Which solvable potential comes closest to an algebraically screened charge?

In the continuum in three dimensions, H = −½∇² + V(r) in atomic units, with V(r) = −1/(r(1 + 0.04r)³). With n radial nodes, bound the levels (n = 0, ℓ = 0), (n = 1, ℓ = 0), (n = 1, ℓ = 1) and (n = 2, ℓ = 0) by pointwise comparison with solvable potentials. Errors, in brackets, are relative to the binding energy.

Bounds are rounded outwards (lower ones down, upper ones up). Errors and the gap come from the printed numbers.

Let U be V plus the centrifugal term. If U − W ≥ c everywhere, min–max puts each level above c plus W's level, and U − W ≤ c puts it below. Each c is proved in interval arithmetic, for rounded parameters. Only some of the forms tried are listed. On each side the last is the best, leaving aside any that barely improves on a simpler one. Errors are measured from the middle of the node count's interval.

For n = 0, ℓ = 0, U = −1/(r(1 + 0.04r)³), and a validated node count gives −0.392810 < E < −0.392809.
- The Coulomb form, W = ½[s(s − 1)/r² − b/r], has the level ½[−b²/(2n + 2s)²]. With s = 1 and b = 2: W = −1/r and U − W ≥ 0, tightest at r = ∞. Adding ½[−(2/2)²] ≈ −0.5000 gives E ≥ −0.500 (27%).
- Kratzer, with s = 0.95 and b = 1.79: W = −0.02375/r² − 0.895/r and U − W ≥ −0.0004, tightest at r ≈ 0.46 and ∞. Adding ½[−(1.79/1.9)²] ≈ −0.4438 gives E ≥ −0.445 (13%).
- The Eckart form, W = ½[s(s − 1)α²/sinh²(αr) − bα coth(αr)], has the level ½[−b²/(2n + 2s)² − α²(n + s)²] if b > 2α(n + s)². With α = 0.15, s = 1 and b = 2: W = −0.15 coth(0.15r) and U − W ≥ 0.117991, tightest at r ≈ 2.1. Adding ½[−(2/2)² − 0.15²] ≈ −0.511250 gives E ≥ −0.39326 (0.11%).
- Coulomb, with s = 1 and b = 1.98: W = −0.99/r and U − W ≤ 0.10108, tightest at r ≈ 1.1. Adding ½[−(1.98/2)²] ≈ −0.49005 gives E ≤ −0.3889 (1.0%).
- Eckart, with α = 0.11, s = 1 and b = 1.99: W = −0.10945 coth(0.11r) and U − W ≤ 0.11004, tightest at r ≈ 1.1. Adding ½[−(1.99/2)² − 0.11²] ≈ −0.50106 gives E ≤ −0.3910 (0.46%).
- From above, the search found no gain from moving s away from 1 in the Coulomb form.
The gap is 0.58%. This is how far the two best curves lie from U:
r | 0.29 | 0.67 | 1.4 | 2.4 | 3.8
probability inside r | 2% | 15% | 52% | 85% | 98%
Eckart, below | 0.00145 | 0.00087 | 0.00019 | 0.00003 | 0.00094
Eckart, above | 0.00885 | 0.00097 | 0.00029 | 0.00236 | 0.00525

For n = 1, ℓ = 0, U = −1/(r(1 + 0.04r)³), and a validated node count gives −0.045760 < E < −0.045759.
- Eckart, with α = 0.12, s = 0.99 and b = 1.97: W = −0.00007128/sinh²(0.12r) − 0.1182 coth(0.12r) and U − W ≥ 0.104279, tightest at r ≈ 6.5. Adding ½[−(1.97/3.98)² − 0.2388²] ≈ −0.151013 gives E ≥ −0.04674 (2.1%).
- Coulomb, with s = 1 and b = 1.77: W = −0.885/r and U − W ≤ 0.06142, tightest at r ≈ 4.6. Adding ½[−(1.77/4)²] ≈ −0.09790 gives E ≤ −0.0364 (20%).
- Eckart, with α = 0.094, s = 1 and b = 1.91: W = −0.08977 coth(0.094r) and U − W ≤ 0.0898, tightest at r ≈ 3.6 and ∞. Adding ½[−(1.91/4)² − 0.188²] ≈ −0.13168 gives E ≤ −0.0418 (8.7%).

For n = 1, ℓ = 1, U = −1/(r(1 + 0.04r)³) + 1/r², and a validated node count gives −0.002541 < E < −0.002540.
- Eckart, with α = 0.081, s = 1.87 and b = 1.65: W = 0.00533704545/sinh²(0.081r) − 0.066825 coth(0.081r) and U − W ≥ 0.06529, tightest at r ≈ 21. Adding ½[−(1.65/5.74)² − 0.23247²] ≈ −0.068337 gives E ≥ −0.00305 (20%).
- Eckart, with α = 0.076, s = 2 and b = 1.63: W = 0.005776/sinh²(0.076r) − 0.06194 coth(0.076r) and U − W ≤ 0.061967, tightest at r ≈ 9.9 and 130. Adding ½[−(1.63/6)² − 0.228²] ≈ −0.062893 gives E ≤ −0.00092 (64%).

For n = 2, ℓ = 0, U = −1/(r(1 + 0.04r)³), and a validated node count gives −0.004219 < E < −0.004218.
- Eckart, with α = 0.087, s = 0.97 and b = 1.91: W = −0.00011012895/sinh²(0.087r) − 0.083085 coth(0.087r) and U − W ≥ 0.079765, tightest at r ≈ 18. Adding ½[−(1.91/5.94)² − 0.25839²] ≈ −0.085080 gives E ≥ −0.00532 (26%).
- Eckart, with α = 0.072, s = 1 and b = 1.63: W = −0.05868 coth(0.072r) and U − W ≤ 0.058723, tightest at r ≈ 9.2 and ∞. Adding ½[−(1.63/6)² − 0.216²] ≈ −0.060229 gives E ≤ −0.00150 (64%).

By these comparisons, the step from (n = 2, ℓ = 0) up to (n = 1, ℓ = 1) is between −0.0016 and 0.0044, which leaves their order open.